Be³⁺ in an anisotropic trap, m = 2: finding a lower bound with a short, complete proof

An electron moves at distance r from a charge 4 fixed at the origin, and at distance ρ from the z axis. A harmonic trap centred on the origin has frequency 0.5 along z and 1.5 across. E is the lowest level with angular momentum 2 about the z axis. In atomic units
  H = −∇²/2 + V, with V = −4/r + 9ρ²/8 + z²/8.
A large variational calculation gives a computed E, which guides the searches but is not used in the proofs. The task is to prove a lower bound without a basis set, and to find an upper bound.

The configurations are 0 ≤ ρ ≤ r, and V = −4/r + r²/8 + ρ². The lowest state is unique and has no nodes beyond those that its symmetry forces, so it is χ times a function of r and ρ, where χ = (x + iy)². As ∇²χ = 0, ∇²(χf) = χΔf, where Δf = ∇²f + 2∇χ·∇f/χ. Then
  |∇r|² = 1, |∇ρ|² = 1, ∇r·∇ρ = ρ/r, Δr = 6/r, Δρ = 5/ρ.

The local energy of φ = χ exp(−S) is
  W = Hφ/φ = V + ΔS/2 − |∇S|²/2.
For any state ψ of this form, integration by parts gives ⟨ψ|H − W|ψ⟩ = ∫|∇ψ − ψ∇φ/φ|²/2 ≥ 0, so E ≥ inf W (Barta's inequality). Here S must be finite inside the region. It may have cusps, but no kink across a surface, which would add a delta function to W. To be checked by hand, the proof must be short, so allow at most 20 terms in the numerator of W minus a constant, as one fraction in r and ρ. Limits are for ε → 0⁺. Proved bounds are rounded outwards.

A beam search adds simple terms to S one at a time, within that limit, with constants sized from the variational calculation. At each step it keeps up to three forms of S, judged by their gap to the computed E and the length of the numerator, and in all it tries about 90. The steps below retrace the winning form, and show in hindsight that all but the last fall short of the final bound. Each new term is compared with others that are picked afterwards, from those that do clearly worse, or from the best few of those that are too long for the search.

Start with S = αr, for which
  W = (3α − 4)/r − α²/2 + r²/8 + ρ².
A search over simple configurations finds one that bounds inf W from above.
  At r = 1.5, ρ = 0.5 (at 19° to the axis), W is W₁ = −α²/2 + 2α − 205/96.
So inf W ≤ W₁ = −13/96 − (α − 2)²/2. Whatever the coefficients, that is at most −0.1.

Some candidates for a term βf, with all the coefficients optimized (computed):
  f | terms in the numerator | best β | inf W
  ρ³/(0.5 + r)² | 32 | no gain (meaning under about 1% of what is left to gain)
  ρ⁴/r³ | 9 | no gain
  ρ | 6 | 0.60 | 1.14
  ln(1 + r² − ρ²) | 16 | −0.81 | 0.52
  ln(3 + r) | 9 | −3.7 | −0.36
Another candidate within the limit, r/(3 + ρ²), does better at this step. But the winning form has f = ρ, for which Δf = 5/ρ, so that S = αr + βρ and
  W = (3α − 4)/r + 5β/(2ρ) − α²/2 − β²/2 − αβρ/r + r²/8 + ρ².
A search over simple configurations finds a few that bound inf W from above.
  At r = 2, ρ = 1 (at 30° to the axis), W is W₁ = −α²/2 − αβ/2 − β²/2 + 3α/2 + 5β/2 − 1/2.
  At r = 1, ρ = 1 (perpendicular to the axis), W is W₂ = −α²/2 − αβ − β²/2 + 3α + 5β/2 − 23/8.
So inf W ≤ W₁/4 + 3W₂/4 = −α²/2 − 7αβ/8 − β²/2 + 21α/8 + 5β/2 − 73/32 = 601/480 − (8α + 7β − 21)²/128 − (15β − 13)²/1920. Whatever the coefficients, that is at most 1.26.

Some candidates for a term γf, with all the coefficients optimized (computed):
  f | terms in the numerator | best γ | inf W
  r² − ρ² | 8 | no gain
  ρ³/(3 + r) | 33 | 0.75 | 1.47
  ρ³/r | 12 | 0.17 | 1.22
  ρ⁶/r⁵ | 13 | no gain
  ρ²/(1 + ρ²) | 26 | −2.0 | 1.45
  r² | 8 | 0.17 | 1.28
Another candidate within the limit, ln(3 + r), does better at this step. But the winning form has f = r², for which Δf = 14, so that S = αr + βρ + γr² and
  W = (3α − 4)/r + 5β/(2ρ) + 7γ − β²/2 + r²/8 + ρ² − (α + 2γr)²/2 − βρ(α + 2γr)/r.
A search over simple configurations finds a few that bound inf W from above.
  At r = 1/ε + 0.5, ρ = 0.5 (far away, along the axis), ε²W tends to C₁ = 1/8 − 2γ², which must not be negative.
  At r = 2, ρ = 1 (at 30° to the axis), W is W₁ = −α²/2 − αβ/2 − 4αγ − β²/2 − 2βγ − 8γ² + 3α/2 + 5β/2 + 7γ − 1/2.
  At r = 1, ρ = 1 (perpendicular to the axis), W is W₂ = −α²/2 − αβ − 2αγ − β²/2 − 2βγ − 2γ² + 3α + 5β/2 + 7γ − 23/8.
So inf W ≤ W₁/4 + 3W₂/4 + C₁/2 = −α²/2 − 7αβ/8 − 5αγ/2 − β²/2 − 2βγ − 9γ²/2 + 21α/8 + 5β/2 + 7γ − 71/32 = 1727/1248 − (8α + 7β + 20γ − 21)²/128 − (15β − 12γ − 13)²/1920 − (13γ − 3)²/130. Whatever the coefficients, that is at most 1.39.

Some candidates for a term δf, with all the coefficients optimized (computed):
  f | terms in the numerator | best δ | inf W
  (r² − ρ²)²/(1 + r)² | 51 | −0.32 | 1.50
  r² − ρ² | 9 | −0.34 | 1.58
  ln(3 + r²) | 20 | 1.1 | 1.37
  ρ⁶/r⁵ | 16 | −0.014 | 1.30
  ρ²/r | 13 | −0.17 | 1.32
  ρ³/(3 + r) | 35 | 0.59 | 1.56
The winning form has f = r² − ρ², for which Δf = 2, so that S = αr + βρ + γr² + δ(r² − ρ²).
The optimum has α ≈ 1.33, β ≈ 0.00725, γ ≈ 0.524 and δ ≈ −0.344. To leave room to round the coefficients, aim for E ≥ 1.57.

Round the coefficients to fractions one at a time, optimizing the rest again. Repeat with larger denominators, and keep the shortest proof found. With S = 79r/60 + ρ/30 + 31r²/60 − (r² − ρ²)/3,
  ∂S/∂r = 79/60 + 11r/30
  ∂S/∂ρ = 1/30 + 2ρ/3
  ΔS = 79/(10r) + 1/(6ρ) + 197/30
Multiply W − 1.57 by D = 7200rρ, which is positive, one part at a time:
  D(V − 1.57) = −28800ρ − 11304rρ + 900r³ρ + 7200rρ³
  DΔS/2 = 600r + 28440ρ + 23640rρ
  D|∇S|²/2 = rρ(79 + 22r)² + 4ρ²(1 + 20ρ)(79 + 22r) + 4rρ(1 + 20ρ)²
    = 6245rρ + 316ρ² + 3476r²ρ + 248rρ² + 6320ρ³ + 484r³ρ + 3360rρ³
  N = D(W − 1.57) = 600r − 360ρ + 6091rρ − 316ρ² − 3476r²ρ − 248rρ² − 6320ρ³ + 416r³ρ + 3840rρ³
Put r = ρ + v, with ρ ≥ 0 and v ≥ 0. Then
  N = 240ρ + 600v + 5775ρ² + 6091ρv − 10044ρ³ − 7200ρ²v − 3476ρv² + 4256ρ⁴ + 5088ρ³v + 1248ρ²v² + 416ρv³
    = 4ρ(20ρ + 29v)(6 − 5ρ − v)² + 75ρv(7 − 2v)² + v(1 − 2ρ)²(527 + 347ρ) + 6ρ(1 + 15ρ)(6 − 5ρ)² + 24ρ + 73v + 15ρ² + ρv + 6ρ³ + 16ρv² + 6ρ⁴ + 8ρ²v²
In the final forms, every term is a product of squares and of factors that are nonnegative in the allowed ranges, so W ≥ 1.57 everywhere, and E ≥ 1.57.

For an upper bound, try ψ = χP exp(−S), with S = αr and P a polynomial. With the parameters optimized (computed), a constant polynomial gives 1.931. Add up to three more terms, one at a time, for as long as each closes at least 5% of the gap to the computed E and leaves the working short.
For the first of them, eight candidates are tried. The best, and a few of those that do clearly worse, would give:
  r²: 1.780
  r³: 1.777
  rρ²: 1.836
Keep r³.
The other seven are tried for the next term, and are listed in the same way:
  ρ⁴: 1.741
  ρ²: 1.774
  r: 1.773
  r⁴: 1.775
Keep ρ⁴.
The other six are tried for the next term, and are listed in the same way:
  r: 1.7343
  r²: 1.7336
  ρ²: 1.7378
  rρ²: 1.7403
Keep r².

Take S = 4r and P = 2 + 4r³ − 2ρ⁴ + 7r². By the variational principle E ≤ ⟨WP² + |∇P|²/2⟩/⟨P²⟩, where ⟨X⟩ is the mean of X with weight |χ|² exp(−2S). Here
  W = V + ΔS/2 − |∇S|²/2 = 8/r − 8 + r²/8 + ρ²
  P² = 4 + 28r² + 16r³ + 49r⁴ − 8ρ⁴ + 56r⁵ + 16r⁶ − 28r²ρ⁴ − 16r³ρ⁴ + 4ρ⁸
  |∇P|²/2 = 98r² + 168r³ + 72r⁴ − 112ρ⁴ − 96rρ⁴ + 32ρ⁶
Averaged over directions with weight |χ|², ρ² → 6r²/7, ρ⁴ → 16r⁴/21, ρ⁶ → 160r⁶/231, ρ⁸ → 640r⁸/1001 and ρ¹⁰ → 256r¹⁰/429. The radial integral has the weight r⁶, with r from 0 to ∞. Every integrand is then a polynomial times an exponential, and ∫rⁿ exp(−kr) = n!/kⁿ⁺¹.
With the exact means, ⟨P²⟩ = 2343/16 and ⟨WP² + |∇P|²/2⟩ ≈ 253.88, which proves E ≤ 1.734.

Together, 1.57 ≤ E ≤ 1.734, a window of 0.164.